Seven quantum particles joined as a network of 13 bonds: bounds from springs

Seven distinguishable particles of mass 1 move in the three-dimensional continuum at zero total momentum. They are bonded along 12, 14, 15, 16, 17, 24, 25, 26, 27, 34, 35, 47, 56, and H = Σpᵢ²/2mᵢ + Σ_bonds v(r), with ħ = 1. Bound the ground-state energy E for v = −1/√r and v = r.

Bounds are rounded outwards (lower ones down, upper ones up), and the constants in their formulas in the safe direction. Percentages come from the printed numbers.

If the kinetic energy is at least Σap², with each p conjugate to its bond, then E is at least the sum of the lowest levels e(a) of ap² + v. The naive split divides each particle's 1/2m equally among its bonds. Any springs kr²/2 on the bonds give a split that wastes nothing: if their ground state has ⟨r²⟩ = (3/2)D on a bond, then a = kD²/2 and p = Σₗ⟨rₗ·r⟩pₗ/⟨r²⟩ (optimized Hall–Post). In the tables D, a and e are rounded down in turn, and sums count each bond of a row. For k = 1 the normal modes' z = ω² solve (z − 6)(z² − 7z + 11)(z³ − 13z² + 51z − 56) = 0, and are 1.84, 2.38, 4.62, 4.77, 6, 6.39, so Σω = ΣD ≈ 12.21.
bonds | naive a | D | a
12 | 1/10 + 1/10 = 1/5 | 0.816496 | 0.333332
14, 15, 24, 25 | 1/10 + 1/8 = 9/40 | 0.885380 | 0.391948
16, 17, 26, 27 | 1/10 + 1/6 = 4/15 | 0.933929 | 0.436111
34, 35 | 1/4 + 1/8 = 3/8 | 1.092590 | 0.596876
47, 56 | 1/8 + 1/6 = 7/24 | 0.965301 | 0.465903

For v = −1/√r, scaling gives e(a) ≥ −0.438042/a^(1/3). The best springs obey k ∝ 1/D^(5/4), solved by iteration (0.07 s) and rounded.
bond | naive e | e at k = 1 | tuned k | D | a | e
12 | −0.7491 | −0.6318 | 1 | 0.8671 | 0.3759 | −0.6070
14 (×4) | −0.7203 | −0.5986 | 0.86 | 0.9789 | 0.4120 | −0.5887
16 (×4) | −0.6806 | −0.5777 | 0.8 | 1.0370 | 0.4301 | −0.5804
34 (×2) | −0.6075 | −0.5203 | 0.54 | 1.4248 | 0.5481 | −0.5353
47 (×2) | −0.6606 | −0.5651 | 0.74 | 1.1003 | 0.4479 | −0.5726
Summing over bonds gives E ≥ −8.8889 (naive), −7.5078 (k = 1) and −7.4992 (tuned k). Parabolas α + 0.0655 kr²/2 that touch v lie above it, so envelope theory gives Σα + (3/2)Σω ≤ −10.2873 + 16.0810 × √0.0655, and E ≤ −6.1716. A Gaussian with variances sD has ⟨H⟩ ≤ 4.0203/s − 11.012/s^(1/4), so E ≤ −7.2796 at s = 1.66. Write it as exp(−ρ²/4s). Any function of this hyperradius ρ sees at most −0.89340∇² − 22.280/√ρ in 18 dimensions, the operator that reproduces those terms, so E ≤ −7.3192.
Thus −7.4992 ≤ E ≤ −7.3192. Relative to the best upper bound, the three splits fall short by 21%, 2.6% and 2.5%, and the envelope misses by 16%. Tuning the springs closes 5% of the gap left at k = 1.

For v = r, scaling gives e(a) ≥ 2.3381 a^(1/3). The best springs obey k ∝ 1/√D, solved by iteration (0.06 s) and rounded.
bond | naive e | e at k = 1 | tuned k | D | a | e
12 | 1.367 | 1.62114 | 1 | 0.833333 | 0.347221 | 1.64335
14 (×4) | 1.422 | 1.71108 | 0.95 | 0.914871 | 0.397569 | 1.71922
16 (×4) | 1.504 | 1.77308 | 0.93 | 0.966197 | 0.434094 | 1.77034
34 (×2) | 1.686 | 1.96860 | 0.84 | 1.178888 | 0.583706 | 1.95401
47 (×2) | 1.550 | 1.81257 | 0.91 | 1.006483 | 0.460918 | 1.80608
Summing over bonds gives E ≥ 19.543 (naive), 23.12012 (k = 1) and 23.12177 (tuned k). Parabolas α + 0.863 kr²/2 that touch v lie above it, so envelope theory gives Σα + (3/2)Σω ≤ 8.164 + 17.575 × √0.863, and E ≤ 24.491. A Gaussian with variances sD has ⟨H⟩ ≤ 4.3937/s + 20.504 √s, so E ≤ 23.189 at s = 0.568. Functions of its hyperradius see at most −0.97638∇² + 4.9004 ρ in 18 dimensions, so E ≤ 23.174.
Thus 23.12177 ≤ E ≤ 23.174. Relative to the best upper bound, the three splits fall short by 16%, 0.23% and 0.23%, and the envelope misses by 5.7%. Tuning the springs closes 3% of the gap left at k = 1.